Weighted Anderson clusters for the spin-(1, 3/2) Heisenberg chain with three-site exchange

Each cell n ∈ ℤ has spins aₙ and bₙ of lengths 1 and 3/2 (ħ = 1), and

H = Σₙ [aₙ·bₙ + bₙ·aₙ₊₁ + 0.1 ({aₙ·bₙ, bₙ·aₙ₊₁} + {bₙ·aₙ₊₁, aₙ₊₁·bₙ₊₁})],

where braces are an anticommutator. Bound the ground-state energy per cell, e, by sharing each coupling among its copies in a finite cluster, equally and then optimally.

Gaps come from the printed, rounded bounds.

If the translates of K add up to H, then e is at least K's lowest level. All bounds are verified and rounded outwards. On the consecutive sites a₁, b₁, a₂, b₂ (written a₁…b₂), equal shares give

K = (1/2) (a₁·b₁ + a₂·b₂) + b₁·a₂ + (1/10) ({a₁·b₁, b₁·a₂} + {b₁·a₂, a₂·b₂}).

For total spin 0, with a₁ + b₁ of length ½, 3/2 or 5/2, the matrix is [[−5/2, √2/4, 0], [√2/4, −36/25, 33√6/100], [0, 33√6/100, −93/50]]. The lowest sectors of K begin at −(35 + √385)/20 ≈ −2.7311 for total spin 0 (3 multiplets), −2.687 for 1 (7), −2.589 for 2 (8) and −2.530 for 3 (6). So e ≥ −2.732.

On b₁…b₃, equal shares give

K = (1/2) (a₂·b₂ + a₃·b₃ + b₁·a₂ + b₂·a₃) + (1/10) {a₂·b₂, b₂·a₃} + (1/20) ({b₁·a₂, a₂·b₂} + {b₂·a₃, a₃·b₃}).

The lowest sectors of K begin at −2.720 for total spin ½ (15 multiplets), −3.0541 for 3/2 (24), −2.990 for 5/2 (24) and −2.241 for 7/2 (18). So e ≥ −3.055.

The lowest multiplet has ⟨a₂·b₂⟩ = −0.64 and ⟨a₃·b₃⟩ = −2.11; ⟨b₁·a₂⟩ = −2.11 and ⟨b₂·a₃⟩ = −0.64. To first order, moving part of a positive coupling to a copy with a higher mean raises the level. Optimizing and rounding gives

K = 0.75 a₂·b₂ + 0.25 a₃·b₃ + 0.25 b₁·a₂ + 0.75 b₂·a₃ + 0.1 {a₂·b₂, b₂·a₃} + 0.05 {b₁·a₂, a₂·b₂} + 0.05 {b₂·a₃, a₃·b₃}.

The lowest sectors of K begin at −2.579 for total spin ½, −2.648 for 3/2, −2.6521 for 5/2 and −2.410 for 7/2. So e ≥ −2.653. This cluster's −2.651 in the table below uses the shares before rounding.

Matrix-product states of bond dimension χ give e ≤ −2.493 (χ = 2), −2.614 (χ = 4) and −2.619 (χ = 8 to 48). For 6 of the 10 clusters tried, picked by their results, the table has the lower bound with equal shares, that level's total spin, and the bound with optimized shares. A gap is the distance to −2.619 as a fraction of |e| ≈ 2.619.

cluster | spins | states | equal shares | total spin | gap | optimized | gap | time
a₁…b₂ | 4 | 144 | −2.732 | 0 | 4.3% | −2.732 | 4.3% | 0.02 s
b₁…b₃ | 5 | 576 | −3.055 | 3/2 | 17% | −2.651 | 1.2% | 0.04 s
a₁…b₃ | 6 | 1728 | −2.864 | 5/2 | 9.4% | −2.646 | 1.0% | 0.3 s
a₁…a₄ | 7 | 5184 | −2.954 | ½ | 13% | −2.643 | 0.92% | 0.8 s
b₁…b₄ | 7 | 6912 | −2.902 | 2 | 11% | −2.635 | 0.61% | 1 s
a₁…b₄ | 8 | 20736 | −2.868 | 1 | 9.5% | −2.634 | 0.57% | 6 s

So −2.634 ≤ e ≤ −2.619. The lower bound comes from the row a₁…b₄, by a separate certificate that is not printed. On a₁…b₃ optimizing gains 0.218. With the rest kept equal, reweighting aₙ·bₙ and bₙ·aₙ₊₁ alone recovers 98% of the unrounded gain; {aₙ·bₙ, bₙ·aₙ₊₁} and {bₙ·aₙ₊₁, aₙ₊₁·bₙ₊₁} alone, 93% (separate gains need not add up).

On a₁…b₄, the rounded shares below, listed from left to right, prove e ≥ −2.636. This cluster's −2.634 in the table above uses the shares before rounding. At the optimum, some state of the lowest level gives all copies of a term one mean. The means are uncertified.

term | copies' means at equal shares | new shares | common mean at the optimum | trial state
aₙ·bₙ | −2.05, 0.49, 0.60, −1.58 | 0.04, 0.38, 0.44, 0.14 | −1.847 | −1.839
bₙ·aₙ₊₁ | −2.34, −2.49, −2.25 | 0.2, 0.46, 0.34 | −1.860 | −1.839
{aₙ·bₙ, bₙ·aₙ₊₁} | 8.99, −2.60, −2.85 | 0.01, 0.05, 0.04 | 5.686 | 5.635
{bₙ·aₙ₊₁, aₙ₊₁·bₙ₊₁} | −2.23, −3.16, 5.61 | 0.03, 0.04, 0.03 | 5.043 | 4.940

Periodic rings have the uncertified energies per cell −2.6400 for 3 cells (below [−2.634, −2.619]) and −2.6270 for 4 (inside).

With coupling J on {aₙ·bₙ, bₙ·aₙ₊₁} and {bₙ·aₙ₊₁, aₙ₊₁·bₙ₊₁}, the cluster b₁…b₃ has these rounded best shares. The upper bounds use χ ≤ 16.

J | equal-share bound | shares of aₙ·bₙ | bₙ·aₙ₊₁ | {bₙ·aₙ₊₁, aₙ₊₁·bₙ₊₁} | e ≥ | e ≤
0.05 | −3.347 | 0.6, 0.4 | 0.4, 0.6 | 0.025, 0.025 | −3.268 | −3.217
0.15 | −3.262 | 0.75, 0.25 | 0.25, 0.75 | 0.075, 0.075 | −2.850 | −2.772
0.2 | −3.581 | 0.9, 0.1 | 0.1, 0.9 | 0.1, 0.1 | −3.357 | −3.170
0.3 | −4.599 | 0.75, 0.25 | 0.25, 0.75 | 0.15, 0.15 | −4.527 | −4.139